Delsarte–Yudin bounds for 96 particles on the sphere S¹⁵ with the image-screened repulsion 1/r − 1/√(r² + 1.44)

N = 96 classical particles lie on the unit sphere in ℝ¹⁶, and r is the chord between two. The energy E sums 1/r − 1/√(r² + 1.44) over all 4560 pairs, and E₀ is its minimum.

Bounds are rounded outwards (lower ones down, upper ones up). Gaps come from the printed bounds.

Write 1/r − 1/√(r² + 1.44) as f(t), with t = x·y = 1 − r²/2. The zonal polynomials of S¹⁵ are P₁ = t, P₂ = (16t² − 1)/15, P₃ = (6t³ − t)/5, P₄ = (120t⁴ − 36t² + 1)/85, … By the addition theorem, each structure factor S_k = 1 + (1/48) Σ_pairs P_k(t) is a sum of squares. For h = Σ c_k P_k,
E = 4608 c₀ − 48 h(1) + Σ_pairs (f − h) + 48 Σ_(k≥1) c_k S_k,
so E₀ ≥ 4608 c₀ − 48 h(1) if h ≤ f and c₁, c₂, … ≥ 0.

Where should h touch f? The uniform moments are ⟨t^j⟩ = 0, 1/16, 0, 1/96, … If S₁ to S_m vanished, a particle's 95 partners would have Σ t^j = 96⟨t^j⟩ − 1 = −1, 5, −1, 0, … up to j = m. Rule m, the Gauss or Radau quadrature for these sums, puts w partners at each root t of a polynomial. As f's derivatives are nonnegative, its Hermite interpolant there is an h ≤ f. Each has c_k ≥ 0, and proves E₀ ≥ 48 Σ w f. The last column is the rule's own 1 + Σ w P_(m+1)(t), which no real configuration can make negative. All entries are calculated from the unrounded t and w.
m | polynomial | t (w) | f(t) | lower bound | S_(m+1)
1 | 95t + 1 | −0.011 (95) | 0.1659 | 756.4 | −5.3
2 | (t + 1)(47t − 2) | −1 (4.84), 0.043 (90.16) | 0.07125, 0.1767 | 781.2 | −4.6
3 | 79t² + 15t − 4 | −0.339 (31.08), 0.149 (63.92) | 0.1183, 0.2024 | 797.550 | 0.63
At m = 4 the rule needs w = −0.91 at t = −1. Rule 3 has S₅ = 1.5, S₆ = 1.1, S₇ = 0.81, S₈ = 0.97, S₉ = 1.1, and nothing negative up to k = 16, so by duality those degrees add nothing.

For an explicit h of degree 3, round the nodes to −0.35, −0.35, 0.15, 0.15 (doubled where h is tangent). Calculated unrounded and shown to 6 decimals, f's divided differences are
order 0: 0.117107, 0.117107, 0.202632, 0.202632
order 1: 0.106687, 0.17105, 0.271432
order 2: 0.128726, 0.200765
order 3: 0.144077
h = 0.117107 + 0.106687(t + 0.35) + 0.128726(t + 0.35)² + 0.144077(t + 0.35)²(t − 0.15)
= 0.167569 + 0.199316t + 0.207968t² + 0.144077t³
= 0.180567 + 0.223329 P₁ + 0.19497 P₂ + 0.120065 P₃.
Here f − h = (t + 0.35)²(t − 0.15)² f⁽⁴⁾(ξ)/24 ≥ 0, h(1) = 0.71893 and E₀ ≥ 797.54.

The best of 319 numerical descents has, numerically, 96 inequivalent sites, with t from −0.545 to 0.301. Its verified energy gives 797.550 ≤ E₀ ≤ 798.378. Random positions average 832.96, so the correlation energy (the amount that the upper bound saves) is 34.58. Relative to the correlation energy, the gap is 121% at degree 1, 50% at 2 and 2.4% at 3.

Of the remaining gap of 0.828, Σ (f − h) supplies 91.5% (all shares are uncertified, and from unrounded values). Here the trial's pairs are assigned to the relaxed optimum's nearest shell in t:
r | partners, relaxed | partners, trial | share of gap
1.304 | 63.9 | 64.69 | 58.1%
1.637 | 31.1 | 30.31 | 33.4%
The S_k supply 8.5%. Forbidding P_k at degree 3 adds the last column to the relative gap. A 0 means zero within the solvers' tolerance.
k | c_k | relaxed S_k | trial S_k | share of gap | loss
1 | 0.223 | 0 | 1.9×10⁻⁸ | under 0.1% | 871%
2 | 0.195 | 0 | 0.00068 | 0.8% | 119%
3 | 0.122 | 0 | 0.011 | 7.7% | 47%

No slack term can exceed the gap, so a ground state has every r ≥ 0.44 (by interval bounds on the last f − h; the trial's least is 1.183) and S₁ ≤ 0.828/(48c₁) ≤ 0.078, or |Σx| ≤ 2.8.